TM gap above band 1 of a hexagonal photonic crystal of round rods, with plane group p6mm

Light in the plane of an infinite crystal obeys −∇²E = (2πν)² εE, for the field perpendicular to the plane, where ν is 1 over the vacuum wavelength. The cell is spanned by two unit vectors 120° apart. With centres in fractional coordinates, ε = 9 in a disc of radius 0.17 centred at (0, 0); and ε = 1 elsewhere. Bound max ν₁(k) and min ν₂(k) over the Brillouin zone.

Bounds, including that on |k|, are rounded outwards (lower ones down, upper ones up). So are the percentages that bound gap/midgap, which come from the printed bounds on ν.

Wave vectors are listed in the reciprocal basis, so exp(2πi G·r) is periodic for integers G = (h, j), and |G|² = (4/3)[h² + hj + j²]. The discs fill f = π×0.17²/(√3/2) ≈ 0.10484 of the cell. So ε has mean 1.839 and Fourier coefficients 8 × f F S, where F = 2J₁(x)/x at x = 2π|G| × radius, and S is the mean of exp(−2πi G·r) over the centres. These are the first few, with each entry calculated from unrounded values:

G | G² | x | F | S | coefficient
(1, 0) | 4/3 | 1.23 | 0.822 | 1 | 0.689
(1, 1) | 4 | 2.14 | 0.528 | 1 | 0.443
(2, 0) | 16/3 | 2.47 | 0.410 | 1 | 0.343
(2, 1) | 28/3 | 3.26 | 0.144 | 1 | 0.121
(3, 0) | 12 | 3.70 | 0.029 | 1 | 0.024
(2, 2) | 16 | 4.27 | −0.076 | 1 | −0.064
(3, 1) | 52/3 | 4.45 | −0.097 | 1 | −0.082

Write [g] for a function's matrix in the kept plane waves. Ritz's method, with [ε], gives upper bounds. By Cauchy–Schwarz, multiplication by a positive g is at least the operator that is [1/g]⁻¹ on those waves and 0 on the rest. Apply that to g = c − ε, with a constant c > 9. The omitted waves then decouple and see ε = c. So replacing [ε] by c − [1/g]⁻¹ gives lower bounds, so long as each omitted wave has |k + G|² ≥ cν².

For example, at k = (1/2, 0) keep the two waves with |k + G|² = 1/3, the next having 1. The better standing wave puts 0.1048 + 0.0861 of its square in the discs, so ν₁² ≤ (1/3)/(0.1909×9 + 0.8091×1), or ν₁ ≤ 0.364. For ν = 0.277, c ≈ 13.03, and the replacement's larger eigenvalue is c − 1/(0.1909×0.24814 + 0.8091×0.083126) ≈ 4.306, at most |k|²/ν² ≈ 4.344. So ν₁ ≥ 0.277 there.

Symmetry and time reversal leave 1/12 of the zone, a triangle with corners Γ = (0, 0), M = (1/2, 0) and K = (1/3, 1/3). There |k| ≤ 0.667, so c = (least omitted |G| − 0.667)²/0.68², rounded down, serves up to ν = 0.68. Where a coarse search puts the edges:

waves | next G² | c | ν₁ at K | ν₂ at M | time
13 | 16/3 | 5.83 | ≤ 0.348, no lower bound | ≤ 0.531, no lower bound | 4 ms
43 | 52/3 | 26.4 | [0.3366, 0.3421] | [0.5152, 0.5217] | 11 ms
121 | 48 | 84.7 | [0.34097, 0.34182] | [0.51978, 0.52074] | 36 ms
349 | 388/3 | 247 | [0.34160, 0.34177] | [0.52041, 0.52060] | 0.3 s

With 349 waves, the symmetry points and corners have:

k | vacuum ν² | ν₁ | ν₂
Γ | 0, 4/3 (×6) | [0.000, 0.001] | [0.634, 0.635]
M | 1/3 (×2) | [0.324, 0.325] | [0.520, 0.521]
K | 4/9 (×3) | [0.341, 0.342] | [0.588, 0.590]

The quadratic form is convex in k. So on a triangle, the top Ritz value in the centre's lowest state is greatest at a corner, and bounds ν₁ from above. Five triangles give ν₁ ≤ 0.3726:

corners | its ν there
Γ, (1/4, 0), (1/6, 1/6) | 0.0281, 0.2075, 0.2391
(1/6, 1/6), (1/3, 1/12), (1/4, 1/4) | 0.2407, 0.2928, 0.3232
(1/4, 0), M, (1/6, 1/6) | 0.2136, 0.3726, 0.2372
(1/4, 1/4), (1/3, 1/12), K | 0.3180, 0.3048, 0.3674
(1/3, 1/12), M, K | 0.3111, 0.3319, 0.3631

For ν₂, take the lower-bound form, replace it by its tangent in k at the centre, and add a large penalty, of rank one, on its own lowest state there. The least eigenvalue is then at most ν₂², and concave in k, so it's least at a corner. Five triangles give ν₂ ≥ 0.4853:

corners | its ν there
Γ, (1/4, 0), (1/6, 1/6) | 0.6141, 0.5738, 0.5611
(1/6, 1/6), (1/3, 1/12), K | 0.5499, 0.5358, 0.5390
(1/4, 0), (1/3, 1/12), (1/6, 1/6) | 0.5747, 0.5355, 0.5683
(1/4, 0), M, (1/3, 1/12) | 0.5594, 0.4853, 0.5421
(1/3, 1/12), M, K | 0.5250, 0.5021, 0.5539

Now bisect the worst cell repeatedly, each half keeping its parent's bound if that is better.

triangles | max ν₁ ≤ | min ν₂ ≥ | gap/midgap ≥ | time
1 + 1 | 0.4218 | 0.4586 | 8.3% | 0.1 s
5 + 5 | 0.3726 | 0.4853 | 26.2% | 0.6 s
20 + 20 | 0.3424 | 0.5201 | 41.2% | 2.4 s
80 + 80 | 0.3418 | 0.5204 | 41.4% | 11 s

So 0.3418 < ν < 0.5204 has no TM mode. Conversely ν₁ ≥ 0.3416 at K and ν₂ ≤ 0.5206 at M, which encloses both edges and limits the ratio to 41.6%. Before rounding, the cutoff's uncertainty in those two levels makes up nearly all of the enclosures' combined width. Those two Ritz states hold 87% and 29% of their electric energy where ε = 9.

TE modes fill this gap: band 1 runs from 0 at Γ to above 0.585 at K.

With 151 waves and other sizes:

radius | max ν₁ | min ν₂
0.14 | [0.378, 0.381] | [0.550, 0.551]
0.16 | [0.352, 0.354] | [0.531, 0.533]
0.18 | [0.330, 0.332] | [0.506, 0.508]
0.2 | [0.312, 0.314] | [0.479, 0.481]

Raising ε anywhere lowers every frequency, so 0.381 < ν < 0.479 stays free of TM modes even if each radius errs independently by up to 0.03.